Partition function of an Ising spin glass on the icosahedron

Spins σ = ±1 on sites a to l have H = −ΣJσσ′ over 30 bonds.
J = 1: ai, bf, bi, cd, hj, hk, ij, jk
J = −1: ab, bc, bg, cg, ek, hl
J = 2: ah, cj, de, dj, ef, kl
J = −2: af, al, ci, dg, dk, eg, el, fg, fl, hi
Bound ln Z at kT = 3.

Bounds are rounded outwards (lower ones down, upper ones up), and the gaps between them come from the printed numbers.

As a trial state, keep only the tree ah, bi, ci, cj, de, dj, ef, eg, el, hi, kl. Correlations multiply along it, with t₁ = tanh(1/3) = 0.3215 and t₂ = tanh(2/3) = 0.5828, so the other bonds' J⟨σσ⟩ are: ab via hi, t₁t₂²; af via hicjde, −2t₂⁷; ai via h, −t₂²; al via hicjde, 2t₂⁷; bc via i, t₁t₂; bf via icjde, −t₁t₂⁵; bg via icjde, −t₁t₂⁵; cd via j, t₂²; cg via jde, t₂⁴; dg via e, 2t₂²; dk via el, 2t₂³; ek via l, t₂²; fg via e, 2t₂²; fl via e, 2t₂²; hj via ic, t₂³; hk via icjdel, −t₂⁷; hl via icjde, t₂⁶; ij via c, −t₂²; jk via del, −t₂⁴. Gibbs–Bogoliubov adds (t₁t₂ + 6t₂² + t₁t₂² + 3t₂³ − 2t₁t₂⁵ + t₂⁶ − t₂⁷)/T to 12 ln 2 + 10 ln cosh(2/3) + ln cosh(1/3), so ln Z ≥ 11.414. Retuning the tree's correlations gives 12.376, with eg moving most, to −0.97.

If a random tree contains each bond with probability ρ, then H is the mean of tree models with couplings J/ρ, and convexity bounds ln Z from above. With the three trees
ah, al, bf, bi, cj, dg, dk, eg, hj, hk, ij
ab, af, ai, bc, cd, de, dj, ek, el, fg, hl
af, ah, bg, cg, ci, dj, ef, fl, hi, jk, kl
equally likely, ln Z ≤ 12 ln 2 + (20/3) ln cosh(1) + (13/3) ln cosh(2) ≤ 16.952. Weighting all spanning trees by Π|J| makes ρ = |J| times the effective resistance: it runs from about 0.25 on ek to about 0.49 on hi. The unrounded values give 16.737.

Any n sites can hold Σρ ≤ n − 1, and within that limit the best ρ evens out |J|/ρ. The densest part is the whole graph, with Σ|J| = 46 for eleven tree bonds. So ln Z ≤ 12 ln 2 + 11 ln cosh(46/33) ≤ 16.684, whatever the signs.

Splitting Z by the relative signs of some spins merges them into one, which feels the sum of their fields. Each line bounds one branch's ln Z with its own best ρ, after any constant ΣJσσ′/T among the merged spins.
f = l: field −4a + b − 2g − h + 2k; −2/3 + 11 ln 2 + 10 ln cosh(4/3) ≤ 14.032
f = −l: field b + 4e − 2g + h − 2k; 2/3 + 11 ln 2 + 4 ln cosh(17/12) + 6 ln cosh(23/18) ≤ 15.371
f = l = k: field −4a + b − 2d − e − 2g + j; 10 ln 2 + 9 ln cosh(4/3) ≤ 13.298
f = l = −k: field −4a + b + 2d + e − 2g − 2h − j; −4/3 + 10 ln 2 + 9 ln cosh(38/27) ≤ 12.551
f = −l = k: field b − 2d + 3e − 2g + 2h + j; 10 ln 2 + 3 ln cosh(13/9) + 6 ln cosh(23/18) ≤ 13.305
f = −l = −k: field b + 2d + 5e − 2g − j; 4/3 + 10 ln 2 + 3 ln cosh(5/3) + 6 ln cosh(7/6) ≤ 14.687
f = l = k = d: field −4a + b + c + e − 4g + 3j; −2/3 + 9 ln 2 + 7 ln cosh(29/21) + ln cosh(1) ≤ 11.2489
f = l = k = −d: field −4a + b − c − 3e − j; 2/3 + 9 ln 2 + ln cosh(4/3) + 7 ln cosh(8/7) ≤ 11.4384
f = l = −k = d: field −4a + b + c + 3e − 4g − 2h + j; −2/3 + 9 ln 2 + 2 ln cosh(3/2) + 6 ln cosh(25/18) ≤ 11.8190
f = l = −k = −d: field −4a + b − c − e − 2h − 3j; −2 + 9 ln 2 + 5 ln cosh(7/5) + ln cosh(4/3) + 2 ln cosh(5/6) ≤ 9.4016
f = −l = k = d: field b + c + 5e − 4g + 2h + 3j; −2/3 + 9 ln 2 + 2 ln cosh(11/6) + 6 ln cosh(23/18) ≤ 11.8590
f = −l = k = −d: field b − c + e + 2h − j; 2/3 + 9 ln 2 + 6 ln cosh(19/18) + 2 ln cosh(5/6) ≤ 10.3918
f = −l = −k = d: field b + c + 7e − 4g + j; 2 + 9 ln 2 + ln cosh(7/3) + ln cosh(2) + 6 ln cosh(19/18) ≤ 14.0733
f = −l = −k = −d: field b − c + 3e − 3j; 2/3 + 9 ln 2 + 8 ln cosh(13/12) ≤ 10.8942
The table sums Z over these branches and those of further splits, giving each its own retuned tree for the lower bound. The spins are picked greedily for the upper bound, in an untimed search. Gaps are relative to ln Z − 12 ln 2, which by enumeration is 4.482.
spins merged | ln Z ≥ | ln Z ≤ | gap | time
fl | 12.494 | 15.604 | 69% | 0.2 s
flk | 12.495 | 15.169 | 60% | 0.2 s
flkd | 12.573 | 14.425 | 41% | 0.4 s
flkdi | 12.717 | 13.932 | 27% | 0.6 s
flkdih | 12.759 | 13.438 | 15% | 1 s
flkdihc | 12.788 | 13.075 | 6.4% | 2 s
flkdihcb | 12.798 | 12.815 | 0.38% | 2 s

Of 20 rings of 3 bonds, abi, afl, ahi, bcg, cij, djk, hij and hkl are frustrated; of 30 rings of 4 bonds, 18 are frustrated. Enumeration gives the levels −30 (×2), −28 (×8), −26 (×8), −24 (×18), … and ln Z = 12.800. Bethe's choice ρ = 1 gives 12.401, which the bounds already show to be too low. At other temperatures, without branching, ln Z is bounded as follows.
T | tree ≥ | exact | reweighted ≤
12 | 8.48 | 8.60 | 8.98
6 | 9.14 | 9.49 | 10.80
3/2 | 21.39 | 21.65 | 31.41
3/4 | 40.84 | 40.96 | 62.03